Casimir inequalities for a spin-(½, 1, 1, 3/2) Heisenberg strip with four sites, one triangle and two squares per cell

Each cell n ∈ ℤ has spins aₙ, bₙ, cₙ and dₙ of lengths ½, 1, 1 and 3/2 (ħ = 1), and

H = Σₙ [4 (aₙ·bₙ + cₙ·aₙ₊₁ + bₙ·dₙ + dₙ·cₙ₊₁ + cₙ·bₙ₊₁) + aₙ·cₙ + bₙ·aₙ₊₁].

Bound the ground-state energy per cell, e, in exact rationals by adding angular momenta.

Bounds are rounded outwards (lower ones down, upper ones up), but a fraction's decimal after ≈ is rounded to the nearest. The gap and percentages come from the printed bounds.

Averaged over n, let x = ⟨aₙ·bₙ + cₙ·aₙ₊₁⟩/2, y = ⟨aₙ·cₙ + bₙ·aₙ₊₁⟩/2, z = ⟨bₙ·dₙ + dₙ·cₙ₊₁⟩/2 and u = ⟨cₙ·bₙ₊₁⟩, so that e = 8x + 2y + 8z + 4u. A block here is two groups of spins, with one coupling inside each and one between them. The pairs in a group of total length A add up to [A(A + 1) − Σs(s + 1)]/2, and groups of lengths A ≥ B have a scalar product in [−B(A + 1), AB]. A block's lowest level, averaged over its images under the lattice's symmetries, is a linear inequality on the means, and a linear program combines these.

Single bonds give x ≥ −1, y ≥ −1, z ≥ −5/2 and u ≥ −2, so e ≥ −8 − 2 − 20 − 8 = −38.

Blocks of three spins:
- (c₁ + a₂ + b₂)² ≥ 3/4 (spin ½ or more) puts its three pairs' sum at or above (3/4 − 2×2 − 3/4)/2, so 2x + u ≥ −2 (the last optimum had −4).
- b₁·(d₁ + a₂) ≥ −1×(2 + 1), so y + z ≥ −3 (was −7/2).
- d₁·(b₁ + c₂) ≥ −3/2×(2 + 1), so z ≥ −9/4 (was −5/2).
Then e = 4(2x + u) + 2(y + z) + 6z ≥ −8 − 6 − 27/2 = −55/2 = −27.5. An optimal point is x = −1/2, y = −3/4, z = −9/4, u = −1. Such blocks of four, five or six gain nothing in x, y, z and u alone.

Bring in the uncoupled p = ⟨aₙ·dₙ + dₙ·aₙ₊₂⟩/2 and q = ⟨cₙ·dₙ₊₁ + dₙ·bₙ₊₂⟩/2, which must cancel in the end:
- a₂·(b₁ + c₁ + c₂) ≥ −½×(3 + 1), so x + 2y ≥ −2.
- b₁·(a₁ + d₁ + a₂) ≥ −1×(5/2 + 1), so x + y + z ≥ −7/2.
- With c₁ + a₂ + d₂ of length 0, 1, 2 or 3, 3 b₂·(c₁ + a₂ + d₂) + c₁·a₂ + c₁·d₂ + a₂·d₂ is at least 0 − 13/4 = −13/4, −6 − 9/4 = −33/4, −9 − 1/4 = −37/4 or −12 + 11/4 = −37/4, so 4x + 3z + 3u + p + q ≥ −37/4.
- With c₁ + a₂ of length ½ or 3/2, −d₂·(c₁ + a₂) + c₁·a₂ is at least −3/4 − 1 = −7/4 or −9/4 + 1/2 = −7/4, so x − p − q ≥ −7/4.
Then e = (2/3)(x + 2y) + (2/3)(x + y + z) + (4/3)(4x + 3z + 3u + p + q) + (4/3)(x − p − q) + (10/3)z ≥ −4/3 − 7/3 − 37/3 − 7/3 − 15/2 = −155/6 ≈ −25.8333. An optimal point is x = −1/2, y = −3/4, z = −9/4, u = −7/12, p = 7/12, q = 2/3.

All two-group blocks of up to six among seven consecutive spins (ordered a₁, b₁, c₁, d₁, a₂, …), with 16 unknowns, give e ≥ −25.2952 from 15 inequalities, a separate certificate that is not printed. The uncoupled p and q were picked with hindsight, by trying subsets of the means in this program's certificate.

From above, take products of blocks in which two groups at full length are coupled to their least total spin. The projection theorem gives the moments, and a bond between blocks has their product. Periods of 1 and 2 cells were searched.
- Single spins, repeated every cell: point a₁, d₁ up and b₁, c₁ down. Then x = −1/2, y = −1/2, z = −3/2 and u = 1, so e ≤ −13.
- Pairs, repeated every cell: couple b₁ with a₁ to total spin ½, pointing up, so that ⟨a₁·b₁⟩ = −1, ⟨bᶻ₁⟩ = 2/3 and ⟨aᶻ₁⟩ = −1/6; couple d₁ with c₂ to total spin ½, pointing down, so that ⟨d₁·c₂⟩ = −5/2, ⟨dᶻ₁⟩ = −5/6 and ⟨cᶻ₂⟩ = 1/3. Then x = (−1 − 1/18)/2 = −19/36, y = (−1/18 − 1/9)/2 = −1/12, z = (−5/9 − 5/2)/2 = −55/36 and u = 2/9, so e ≤ −283/18 ≈ −15.7222.
- Up to four spins, repeated every cell: couple a₁ + d₁ (spin 2) with b₁ + c₂ (spin 2) to a singlet, so that, for example, ⟨a₁·b₁⟩ = −3/4 and ⟨b₁·d₁⟩ = −9/4. Then x = (−3/4 + 0)/2 = −3/8, y = 0, z = −9/4 and u = 0, so e ≤ −21.

Numerically, weighted clusters of 8 spins certify e ≥ −25.310 (0.2 s for the best cluster tried), and a matrix-product state of bond dimension 32 certifies e ≤ −22.893 (2 s). The gap between the rational bounds −25.2952 (from all two-group blocks) and −21 is 4.30, about 19% of |e| ≈ 22.893.

The matrix-product state has x = −0.2893, y = −0.5427, z = −2.0957, u = −0.6821, p = 0.2472 and q = 0.6898 (uncertified). Its excess over −155/6, which includes its own error, is the sum of each inequality's slack times its multiplier:

inequality | slack | multiplier | product
x + 2y ≥ −2 | 0.6253 | 2/3 | 0.4169
x + y + z ≥ −7/2 | 0.5723 | 2/3 | 0.3815
4x + 3z + 3u + p + q ≥ −37/4 | 0.6964 | 4/3 | 0.9285
x − p − q ≥ −7/4 | 0.5237 | 4/3 | 0.6983
z ≥ −9/4 | 0.1543 | 10/3 | 0.5143

These products, from the rounded means, add up to 2.9395.